Rydberg blockade on a 36-site patch of the honeycomb lattice, at detuning Δ = 1

36 atoms sit on a triangular grid of spacing 1 (dots are empty):
   .   .   .   .   1   .   .   .
 .   .   .   .   .   2   3   .
   .   .   .   4   5   .   6   .
 7   .   8   9   .  10  11   .
  12  13   .  14  15   .  16   .
 .   .  17  18   .  19  20   .
   .  21   .  22  23   .  24  25
 .   .  26  27   .  28  29   .
  30  31   .  32  33   .   .   .
 .   .  34  35   .  36   .   .
A radius of 1.3 blockades 44 pairs. No such pair may be doubly excited. In units of half the Rabi frequency, H = −Σ σˣᵢ − Δk on the allowed configurations, where k counts excited atoms and Δ = 1. Bound the lowest energy E₀.

Bounds, including those on Hψ/ψ, ⟨k⟩ and the cliques' levels, are rounded outwards (lower ones down, upper ones up). Widths come from the printed bounds.

Keeping the blockade only inside the cliques {1,2}, {3,6}, {4,5}, {7,12}, {8,13}, {9,14}, {10,15}, {11,16}, {17,18}, {19,20}, {21,26}, {22,23}, {24,25}, {27,32}, {28,29}, {30,31}, {33,36}, {34,35} enlarges the space, which can only lower the energy. Each clique is then a superatom whose drive grows as √size, with lowest level −(1 + √(1 + 4×2))/2 = −2, so E₀ ≥ −18×2 = −36. Keeping it inside the larger parts {1…18} and {19…36}, with 5686 and 5990 states, certified diagonalization gives E₀ ≥ −15.759 − 16.079 = −31.838.

Off-diagonal elements are ≤ 0, so E₀ ≥ min Hψ/ψ for any ψ > 0 (Barta). The N(k) configurations with k excitations leave at most F(k) atoms free to be excited. Take ψ = 1ᵏ. Then Hψ/ψ (last column) is lowest for an excited set that leaves the most free:
k | N | F | −k − k − F ≥
0 | 1 | 36 | −36
1 | 36 | 34 | −36
2 | 586 | 32 | −36
3 | 5717 | 30 | −36
4 | 37,362 | 28 | −36
5 | 173,201 | 26 | −36
6 | 588,457 | 24 | −36
7 | 1,493,340 | 22 | −36
8 | 2,859,424 | 20 | −36
9 | 4,146,130 | 18 | −36
10 | 4,543,922 | 16 | −36
11 | 3,736,669 | 13 | −35
12 | 2,275,199 | 11 | −35
13 | 1,004,511 | 10 | −36
14 | 311,736 | 8 | −36
15 | 65,006 | 6 | −36
16 | 8552 | 4 | −36
17 | 655 | 2 | −36
18 | 26 | 0 | −36
So this ψ gives E₀ ≥ −36.00. From above, ψ = 1.1ᵏ weights the rows by N×1.21ᵏ, mostly k = 6 (1.3%), k = 7 (3.9%), k = 8 (9.0%), k = 9 (15.8%), k = 10 (21.0%), k = 11 (20.9%), k = 12 (15.4%), k = 13 (8.2%) and k = 14 (3.1%). The unrounded weights give ⟨k⟩ ≥ 10.408, so E₀ ≤ −(1 + 2/1.1)⟨k⟩ ≤ −29.33.

Now let ψ be any function of k. Barta gives E₀ ≥ −35.65 if every ratio r(k) = ψ(k+1)/ψ(k) has F(k)r(k) ≤ 35.65 − k − k/r(k−1). Rounding each down:
  r(0) = 35.65/36 → 0.99
  r(1) = (35.65 − 1 − 1/0.99)/34 → 0.989
  r(2) = (35.65 − 2 − 2/0.989)/32 → 0.988
  r(3) = (35.65 − 3 − 3/0.988)/30 → 0.987
  then 0.985, 0.983, 0.981, 0.977, 0.973, 0.966, 0.956, 1.011, 1.07, 1.05, 1.039, 1.035, 1.047, 1.206
and finally 35.65 − 18 − 18/1.206 ≈ 2.7 ≥ 0. This is a tridiagonal eigenproblem with squared off-diagonals (k+1)F(k) = 36, 68, 96, 120, 140, 156, 168, 176, 180, 180, 176, 156, 143, 140, 120, 96, 68, 36. Rayleigh's upper bound replaces F(k) by its mean (k+1)N(k+1)/N(k), giving 36, 65.1, 87.8, 105, 116, 122, 124, 123, 117, 110, 99.5, 87.7, 74.6, 60.8, 46.9, 33.7, 22.1, 12.9.

Barta's and Rayleigh's bounds, each optimized separately, with parameters counted after symmetry and widths relative to the 11.38 that driving provably gains below −18:
  ψ(k), from the two tridiagonal eigenvalues (18 parameters): [−35.65, −29.38], 55%
The larger parts do better from below, and narrow that to [−31.838, −29.38], 22%.

Elsewhere ψ(k) gives [−8.10, −7.64] at Δ = −4, [−25.34, −20.93] at Δ = 0, [−49.00, −41.90] at Δ = 2 and [−361.80, −360.64] at Δ = 20. For large Δ the ends approach −18Δ − 36/Δ and −18Δ − 12.9/Δ.